Boundary terms in a cluster bound for the Hubbard model on a chain with hexagons and four sites per cell at n = 7/8

Spin-½ electrons move on an infinite one-dimensional lattice with sites A, B, C and D in each cell. Each cell's bonds, with the far end's cell offset in brackets, are of three types:
  α: A–D, B–C
  β: C–D, A–B(1)
  γ: B–C(1), D–A(1)
Each site has three bonds.

  H = −Σ_bonds t T_ij + Σ_sites U d_i,

with T_ij = Σ_σ (c†_iσ c_jσ + h.c.), n_i = n_i↑ + n_i↓ and d_i = n_i↑ n_i↓. Here t = 1 and U = 3. There are n = 7/8 electrons per site, or 7/2 per cell, and e is the ground-state energy per site.

Take the cluster A0 B0 B1 C1 D1 C2, with sites numbered 1 to 6 in that order. Sites are named by position, so B1 is site B of cell 1. Which equalities between the means of equivalent operators raise its lower bound on e most, starting from equal weights?

Bounds are rounded outwards (lower ones down, upper ones up). Gaps and percentages come from the printed numbers.

Averaging a ground state over the lattice's symmetries keeps its energy and gives equivalent terms equal means. All sites are equivalent. So if a cluster operator h has the same total coefficient, for each type of term, as one cell of H − μ Σ n_i, then 4e − 3.5μ = ⟨h⟩, which is at least the lowest level λ of h over all sectors of particle number and Sᶻ. Each bound has its own best μ, and a cluster's means refer to a mixture of the lowest states of h with the right density. The cluster has the bonds α 34, β 13 45, γ 24 36. Equal weights give
  h = −2 T_34 − (T_13 + T_24 + T_36 + T_45) + 2(d_1 + d_2 + d_3 + d_4 + d_5 + d_6) − μ[(2/3)(n_1 + n_2 + n_3 + n_4 + n_5 + n_6)],
and e ≥ −1.3277 at μ ≈ 0.63. The largest sector has 400 states. Some of the means that should agree are (uncertified)
  d_1 0.058, d_2 0.058, d_3 0.184;
  n_1 0.840, n_2 0.840, n_3 0.945.

Upper bounds come from trial states. Uncorrelated sites, filled at random so as to minimize just the on-site terms, have energy 0. A Hartree–Fock state with no appreciable local spins and about equal densities on all sites gives e ≤ −0.9384. Matrix-product states of bond dimension 16, 40 and 100 give e ≤ −0.8903, −0.9877 and −1.0231. A gap is the distance from a lower bound to −1.0231, relative to the energy 1.0231 gained over the uncorrelated sites.

If operators F and G are equivalent in the lattice, a multiple of F − G may be added to h, and the best one forces ⟨F⟩ = ⟨G⟩. Below, operators are averaged over the permutations generated by (1 5)(2 6)(3 4). We write X_ij = Σ_σ (c†_iσ c_jσ + h.c.) n_i,−σ. For the five types of operator whose means disagree most, among simple ones on up to three orbitals, imposing just the most violated relation gives
  d_3 − d_1, with mean 0.126: e ≥ −1.2924;
  X_31 − X_13, with mean 0.117: e ≥ −1.3212;
  X_36 − X_24, with mean 0.117: e ≥ −1.3212;
  n_3 − n_1, with mean 0.105: e ≥ −1.3227;
  n_1 d_3 − n_3 d_1, with mean 0.083: e ≥ −1.2915.
Each step below makes such trials and keeps the best, reoptimizing all coefficients. An arrow is a translation, and ~ another symmetry.
step | F | G | their sites | ⟨F⟩, ⟨G⟩ before | both after | lower bound | its rise as a share of the starting gap
1 | n_1 d_3 | n_3 d_1 | A0 B1 ~ B1 A0 | 0.104, 0.021 | 0.062 | −1.2915 | 12%
2 | n_2 d_4 | n_3 d_6 | B0 C1 → B1 C2 | 0.100, 0.020 | 0.060 | −1.2573 | 11%
3 | d_3 | d_1 | B1 ~ A0 | 0.127, 0.114 | 0.123 | −1.2565 | 0.3%
4 | n_1 | n_3 | A0 ~ B1 | 0.903, 0.857 | 0.871 | −1.2541 | 0.8%
5 | d_3 | d_2 | B1 → B0 | 0.125, 0.110 | 0.119 | −1.2531 | 0.3%
6 | n_2 | n_3 | B0 → B1 | 0.909, 0.858 | 0.875 | −1.2498 | 1.1%
7 | X_24 | X_36 | B0 C1 → B1 C2 | 0.469, 0.457 | 0.462 | −1.2491 | 0.2%
8 | X_13 | X_31 | A0 B1 ~ B1 A0 | 0.465, 0.454 | 0.459 | −1.2484 | 0.2%

At step 2 the largest mismatch, 0.142 between X_21 and X_12, would have gained 0.0028, against 0.0342 for the one kept. Steps 1, 2, 7 and 8 bring in operators that h did not contain. Rounded to three decimals, the final certificate, at μ = 0.783, adds to h
  −0.228(n_1 d_3 − n_3 d_1) − 0.228(n_2 d_4 − n_3 d_6) + 3.367(d_3 − d_1) + 0.53(n_1 − n_3) + 3.368(d_3 − d_2) + 0.53(n_2 − n_3) + 0.504(X_24 − X_36) + 0.504(X_13 − X_31).
With 0, 1, 2, … electrons the lowest levels are about 0.00, −3.64, −6.21, −7.04, −7.730, −7.734, −7.734, −7.54, −7.35, −6.44, −5.42, −0.67, 5.74. The proved minimum gives e ≥ [−7.7341 + 0.783 × 3.5]/4 = −1.2484.

Optimizing the weights of H's terms imposes 4 relations and gives −1.2527. Whole families add to that:
family | more relations | lower bound | share of that gap closed
+ X_ij | 3 | −1.2484 | 1.9%
+ n_i d_j | 3 | −1.2498 | 1.3%
+ the families on up to two orbitals together | 6 | −1.2484 | 1.9%
The single families' largest mismatches at the optimized weights are X_24 0.487 against X_36 0.449; n_1 d_3 0.062 against n_3 d_1 0.054.
The last row took 0.3 s from a warm start, and the eight chosen relations reach 100% of its gain over their starting point.

The gap 0.2253 of the best bound splits among the terms of H by the difference of their uncertified means:
term | coefficient per site | mean in the bound | in the best trial state | part of the gap
d_i | 3 | 0.1229 | 0.1177 | −0.016
T_ij on α bonds | −0.5 | 1.0417 | 0.9970 | 0.022
T_ij on β bonds | −0.5 | 1.0962 | 0.7889 | 0.154
T_ij on γ bonds | −0.5 | 1.0962 | 0.9668 | 0.065

Result: −1.2484 ≤ e ≤ −1.0231, a gap of 22%. The lower bound comes from step 8, as worked above. The best mean-field energy found, −0.9384, is too high by 0.0847 to 0.3100.